Sums of squares for the O'Brien–Fendley chain

Each site n ∈ ℤ has a spin ½, with Pauli matrices Xₙ, Yₙ, Zₙ, and

H = Σₙ [−XₙXₙ₊₁ − Zₙ + ZₙXₙ₊₁Xₙ₊₂ + XₙXₙ₊₁Zₙ₊₂].

Bound the ground-state energy per site, e, by writing H as a constant plus squares.

Bounds are rounded outwards (lower ones down, upper ones up), but values after ≈ are rounded to the nearest. Gaps come from the printed numbers.

Term by term, e ≥ −4. Anticommuting terms do better, with a term shared among its translates where that helps: (−X₁X₂ + Z₁X₂X₃ − Z₂)² = 3 and ((1/3)X₁X₂Z₃ + (1/3)X₂X₃Z₄ + (1/3)X₃X₄Z₅)² = 1/3, so e ≥ −√3 − √(1/3) ≥ −2.310.

A square A†A has a nonnegative mean, and a Pauli string's lies in [−1, 1]. Write ≃ for equality once summed over translates.
A = 3 + 2Z₁X₂X₃ + 2Z₂X₃X₄ has A†A = 17 + 12Z₁X₂X₃ + 12Z₂X₃X₄ ≃ 17 + 24Z₁X₂X₃.
B = 1 − Z₃ − X₁X₂ + X₁X₂Z₃ has B†B = 4 − 4Z₃ − 4X₁X₂ + 4X₁X₂Z₃ ≃ 4 − 4Z₁ − 4X₁X₂ + 4X₁X₂Z₃.
The summand of H is then ≃ (1/24) A†A + (1/4) B†B − 41/24, so e ≥ −41/24 ≈ −1.7083.

A better choice:
C = 1 − Z₃ − X₁X₂ + X₁X₂Z₃ has C†C = 4 − 4Z₃ − 4X₁X₂ + 4X₁X₂Z₃ ≃ 4 − 4Z₁ − 4X₁X₂ + 4X₁X₂Z₃.
D = 5 − 2Z₃ − 2X₂X₃ + 3Z₁X₂X₃ + 2Z₂X₃X₄ + 3Z₃X₄X₅ has D†D = 55 − 12Z₁ − 20Z₃ − 20X₂X₃ − 12X₄X₅ + 30Z₁X₂X₃ + 20Z₂X₃X₄ + 30Z₃X₄X₅ ≃ 55 − 32Z₁ − 32X₁X₂ + 80Z₁X₂X₃.
E = 5 − 2Z₃ − 2X₃X₄ + 3X₁X₂Z₃ + 2X₂X₃Z₄ + 3X₃X₄Z₅ has E†E = 55 − 20Z₃ − 12Z₅ − 12X₁X₂ − 20X₃X₄ + 30X₁X₂Z₃ + 20X₂X₃Z₄ + 30X₃X₄Z₅ ≃ 55 − 32Z₁ − 32X₁X₂ + 80X₁X₂Z₃.
The summand of H is then ≃ (1/12) C†C + (1/80) D†D + (1/120) E†E − 71/48, so e ≥ −71/48 ≈ −1.4792.

Matrix-product states of bond dimension χ give e ≤ −1.227 (χ = 2), −1.246 (χ = 4) and −1.248 (χ = 8 to 32). From its unrounded means, the best has ⟨C†C⟩ = 0.50, ⟨D†D⟩ = 9.07 and ⟨E†E⟩ = 9.1. With their weights these contribute 0.042 + 0.113 + 0.076 = 0.231, which up to rounding is its excess over −71/48. The best product state found has −1.1578, which puts the correlation energy at about 0.0902. Gaps to −1.248 below are fractions of that.

A semidefinite program finds the best squares built from all strings, of limited length, in a window of sites, with leftover terms of H bounded by their size:

most factors | most sites spanned | window | strings | e ≥ | gap | time
1 | 1 | 4 | 13 | −3.332 | 23× | 0.01 s
1 | 1 | 12 | 37 | −3.311 | 23× | 0.02 s
2 | 2 | 4 | 40 | −1.622 | 415% | 0.02 s
2 | 2 | 10 | 112 | −1.618 | 410% | 0.09 s
2 | 3 | 6 | 100 | −1.418 | 188% | 0.07 s
3 | 3 | 4 | 112 | −1.598 | 388% | 0.05 s
3 | 3 | 6 | 208 | −1.320 | 80% | 0.5 s
2 | 3 | 10 | 184 | −1.404 | 173% | 0.4 s
3 | 3 | 8 | 304 | −1.308 | 67% | 3 s
3 | 4 | 6 | 397 | −1.302 | 60% | 3 s

So −1.302 ≤ e ≤ −1.248. The lower bound comes from the row (3, 4, 6), by a separate certificate that is not printed.

uncertified mean | best row's optimum | trial state
XₙXₙ₊₁ | 0.243 | 0.761
Zₙ | 0.202 | −0.260
ZₙXₙ₊₁Xₙ₊₂ | −0.429 | −0.374
XₙXₙ₊₁Zₙ₊₂ | −0.429 | −0.374